The mean square radius and contact density of an electron screened by a frozen 1s cloud, for l = 0

One particle moves in the 3D continuum with H = −½∇² + V, where V = −3/r + (−1/r − 4) exp(−8r). Its lowest state with angular momentum l = 0 is ψ, with energy E₀. Enclose the mean square radius ⟨r²⟩ and the contact density 2π|ψ(0)|², using trial functions that are exp(−κr) times a polynomial of n terms. Bounds are rounded outwards. Widths are taken from the printed bounds; other table entries, intermediate steps and diagnostics use unrounded values.

The bound τ is rounded up, except where it multiplies another number. The table's energies E and the margin after “within” are rounded up too.

The cloud's potential is positive, so V ≥ −4/r, and the second l = 0 level is at least that Coulomb problem's, β = −2.

Take the radial trial function φ = g = exp(−4r). Averages over the density g²r² are [rᵏ exp(−μr)] = 256(k + 2)!/(8 + μ)^(k + 3). Hφ = hg, with h = 1/r − 8 + (−1/r − 4) exp(−8r). So E = [h] = 4 − 8 − 1 − 1/2 = −11/2 = −5.5, and [h²] = 832/27 ≈ 30.8148, which before rounding leaves the variance σ² ≈ 0.56481. By Temple and Eckart, φ's angle to ψ has tan θ ≤ τ = σ/(β − E) = 0.75154/3.5000 ≈ 0.21473.

A small angle alone does not bound an unbounded A. But expanding ⟨ψ|A|φ⟩ about either state shows that their means differ by at most τ(Δ + Δ_ψ), where Δ and Δ_ψ are the standard deviations of A in φ and ψ. For A = r², φ has ⟨A⟩ = 3/16 = 0.1875 and ⟨A²⟩ = 45/512, so Δ = 0.2296. The gap limits ψ's spread: Aψ's excited part has the energy ½⟨A′²⟩, so Δ_ψ² ≤ ⟨A′²⟩/(2(β − E)) = 0.5714⟨r²⟩. The unknown X = ⟨r²⟩ then obeys X ≤ 0.2368 + 0.1623√X, so X ≤ 0.3301. From below, A ≥ 0 is enough (Weinhold): ⟨A⟩ ≥ ⟨ψ|A|φ⟩²/0.1875 ≥ (0.1875 − 0.2147×0.2296)²/(0.1875(1 + τ²)) ≈ 0.09735.

Schwinger's identity gives 2π|ψ(0)|² = ⟨V′⟩, so take A = V′ = 3/r² + (1/r² + 8/r + 32) exp(−8r), which lies between 0 and 4/r² ≤ 32T by Hardy's inequality. For l = 0, the kinetic energy T obeys T/2 − 4/r ≥ −16, so T ≤ 2(H + 16). The error δ = φ − ψ cos θ has ‖δ‖² ≤ τ²/(1 + τ²) = 0.0441 and, by Temple, ⟨δ|H − E₀|δ⟩ = E − E₀ ≤ σ²/(β − E) = 0.1614. So ⟨δ|T|δ⟩ ≤ 2(0.161 + 0.0441×10.50) ≈ 1.25. In φ, ⟨A⟩ = 124, and since √⟨A⟩ is a norm, cos θ √⟨A⟩ in ψ is within 6.33 of 11.14. That gives [23, 319] for 2π|ψ(0)|².

Each row takes the round κ with the least τ, in a range set by a numerical estimate of ⟨r⟩, with round coefficients up to n = 2 and Ritz vectors beyond, all evaluated in exact rationals. The times leave out the search:
n | κ | ms | E | σ | τ | ⟨r²⟩ in φ | in ψ | ⟨V′⟩ in φ | in ψ
1 | 4 | 0.5 | −5.50000 | 0.752 | 0.215 | 0.1875 | [0.097, 0.331] | 124.0 | [23, 319]
2 | 4 | 0.9 | −5.53049 | 0.573 | 0.163 | 0.1989 | [0.124, 0.307] | 116.5 | [35, 250]
3 | 13/3 | 2 | −5.56172 | 0.0360 | 0.0102 | 0.2362 | [0.230, 0.243] | 105.6 | [99, 112]
4 | no smaller τ found | – | – | – | – | – | – | – | –
6 | 5 | 6 | −5.56180 | 0.0102 | 0.00286 | 0.2373 | [0.2355, 0.2392] | 105.5 | [103.7, 107.4]
8 | 11/2 | 9 | −5.56180 | 0.00103 | 0.000291 | 0.23730 | [0.23712, 0.23750] | 105.54 | [105.36, 105.73]
12 | 6 | 16 | −5.56180 | 7.26×10⁻⁵ | 2.04×10⁻⁵ | 0.237298 | [0.237285, 0.237312] | 105.541 | [105.528, 105.554]

The last intervals are 0.011% and 0.025% of their middles wide. Finite differences (uncertified) give ⟨r²⟩ = 0.2373 and 2π|ψ(0)|² = 105.5, and the rest of the spectrum from −1.23, so β keeps 82% of the gap. The worked φ's true tan θ is 0.096, against 0.22. For ⟨r²⟩, the true Δ_ψ is 0.301, against the last row's bound of 0.366. The worked φ's own value at the origin would give 128.0, and its ⟨V′⟩ is 124.0.